The order of levels in a quadratic-plus-sextic potential in three dimensions

(a) A particle in three dimensions has H = −∇² + V with V = r⁶/2 + r²/2 (ħ²/2m = 1). Let E(n, ℓ) be the level with n radial nodes and angular momentum ℓ ≥ 0. Place E(1, 0) among the nodeless levels E(0, ℓ).
(b) As in (a), with V = r⁶/2 + 4r².

Bounds are rounded outwards (lower ones down, upper ones up). Percentages come from the rounded numbers as printed.

(a) Sector ℓ = 0. Here ∇²ψ = ψ″ + 2ψ′/r, with weight r². The harmonic potential V₀ = 4r² has levels eₙ = 2(4n + 3). Since
  V − V₀ + 29/8 = r⁶/2 − 7r²/2 + 29/8 = (r² − 3/2)²(r²/2 + 23/16) + (1/16)(r² − 5/2)² ≥ 0
min–max gives E(1, 0) ≥ 14 − 29/8 = 83/8.

Take φ = e^(−5r²/4) and the orthogonal χ = (r² − 3/5)φ. Matrix elements are taken as (g, Hh) = ∫(g′h′ + Vgh). Averaging over the normalized φ², ⟨rⁿ⁺²⟩/⟨rⁿ⟩ = (n + 3)/5, so ⟨r²⟩ = 3/5, ⟨r⁴⟩ = 3/5, ⟨r⁶⟩ = 21/25, ⟨r⁸⟩ = 189/125 and ⟨r¹⁰⟩ = 2079/625. Then
  (φ, Hφ) = ⟨r⁶/2 + 27r²/4⟩ = 21/50 + 81/20 = 447/100
  (φ, Hχ) = ⟨r⁸/2 − 3r⁶/10 + 27r⁴/4 − 181r²/20⟩ = 189/250 − 63/250 + 81/20 − 543/100 = −219/250
  (χ, Hχ) = ⟨r¹⁰/2 − 3r⁸/5 + 693r⁶/100 − 181r⁴/10 + 1243r²/100⟩ = 2079/1250 − 567/625 + 14553/2500 − 543/50 + 3729/500 = 3969/1250
  ‖χ‖² = ⟨r⁴ − 6r²/5 + 9/25⟩ = 3/5 − 18/25 + 9/25 = 6/25
The Ritz values solve (E − 447/100)(E − 1323/100) = 15987/5000, so E(0, 0) ≤ 177/20 − √((219/50)² + 15987/5000) < 4.12 and E(1, 0) ≤ 177/20 + √((219/50)² + 15987/5000) < 13.59.

Sector ℓ = 1, where ψ = rf(r) times a harmonic and the weight is r⁴. The state f = e^(−ar²/2) has ⟨rⁿ⁺²⟩/⟨rⁿ⟩ = (n + 5)/(2a), and kinetic energy 5a/2. So ⟨H⟩ = 5a/2 + 315/(16a³) + 5/(4a), which has a minimum near a = 2.26, and a = 2 gives E(0, 1) ≤ 5 + 315/128 + 5/8 = 1035/128 < 8.09.

Sector ℓ = 3, where ψ = r³f(r) times a harmonic and the weight is r⁸. Here H ≥ inf U with U = V + div W − W² and div W = W′ + 8W/r. For W = 2r,
  div W = 18 and W² = 4r²
  U = r⁶/2 − 7r²/2 + 18
  U − 115/8 = r⁶/2 − 7r²/2 + 29/8 = (r² − 3/2)²(r²/2 + 23/16) + (1/16)(r² − 5/2)² ≥ 0
so E(0, 3) ≥ 115/8 > 14.37.

So E(0, 1) < E(1, 0) < E(0, 3), with 10.37 ≤ E(1, 0) ≤ 13.59, a width of 35% of its numerical height above E(0, 0). These bounds don't place E(0, 2). Numerically (uncertified), E(1, 0) ≈ 13.187, E(0, 0) ≈ 4.065, E(0, 1) ≈ 7.711, E(0, 2) ≈ 11.965 and E(0, 3) ≈ 16.753.

(b) Sector ℓ = 0. Here ∇²ψ = ψ″ + 2ψ′/r, with weight r². The harmonic potential V₀ = 25r²/4 has levels eₙ = (5/2)(4n + 3). Since
  V − V₀ + 15/8 = r⁶/2 − 9r²/4 + 15/8 = (r² − 4/3)²(r²/2 + 1/3) + (r² − 9/8)² + 29/1728 ≥ 0
min–max gives E(1, 0) ≥ 35/2 − 15/8 = 125/8.

Take φ = e^(−3r²/2) and the orthogonal χ = (r² − 1/2)φ. Averaging over the normalized φ², ⟨rⁿ⁺²⟩/⟨rⁿ⟩ = (n + 3)/6, so ⟨r²⟩ = 1/2, ⟨r⁴⟩ = 5/12, ⟨r⁶⟩ = 35/72, ⟨r⁸⟩ = 35/48 and ⟨r¹⁰⟩ = 385/288. Then
  (φ, Hφ) = ⟨r⁶/2 + 13r²⟩ = 35/144 + 13/2 = 971/144
  (φ, Hχ) = ⟨r⁸/2 − r⁶/4 + 13r⁴ − 25r²/2⟩ = 35/96 − 35/288 + 65/12 − 25/4 = −85/144
  (χ, Hχ) = ⟨r¹⁰/2 − r⁸/2 + 105r⁶/8 − 25r⁴ + 53r²/4⟩ = 385/576 − 35/96 + 1225/192 − 125/12 + 53/8 = 833/288
  ‖χ‖² = ⟨r⁴ − r² + 1/4⟩ = 5/12 − 1/2 + 1/4 = 1/6
The Ritz values solve (E − 971/144)(E − 833/48) = 7225/3456, so E(0, 0) ≤ 1735/144 − √((191/36)² + 7225/3456) < 6.55 and E(1, 0) ≤ 1735/144 + √((191/36)² + 7225/3456) < 17.55.

Sector ℓ = 1, where ψ = rf(r) times a harmonic and the weight is r⁴. The state f = e^(−ar²/2) has ⟨rⁿ⁺²⟩/⟨rⁿ⟩ = (n + 5)/(2a), and kinetic energy 5a/2. So ⟨H⟩ = 5a/2 + 315/(16a³) + 10/a, which has a minimum near a = 2.69, and a = 3 gives E(0, 1) ≤ 15/2 + 35/48 + 10/3 = 185/16 < 11.57.

Sector ℓ = 3, where ψ = r³f(r) times a harmonic and the weight is r⁸. Here H ≥ inf U with U = V + div W − W² and div W = W′ + 8W/r. For W = 3r,
  div W = 27 and W² = 9r²
  U = r⁶/2 − 5r² + 27
  U − 167/8 = r⁶/2 − 5r² + 49/8 = (1/2)r²(r² − 2)² + 2(r² − 7/4)² ≥ 0
so E(0, 3) ≥ 167/8 > 20.87.

So E(0, 1) < E(1, 0) < E(0, 3), with 15.62 ≤ E(1, 0) ≤ 17.55, a width of 18% of its numerical height above E(0, 0). These bounds don't place E(0, 2). Numerically (uncertified), E(1, 0) ≈ 17.362, E(0, 0) ≈ 6.537, E(0, 1) ≈ 11.385, E(0, 2) ≈ 16.644 and E(0, 3) ≈ 22.305.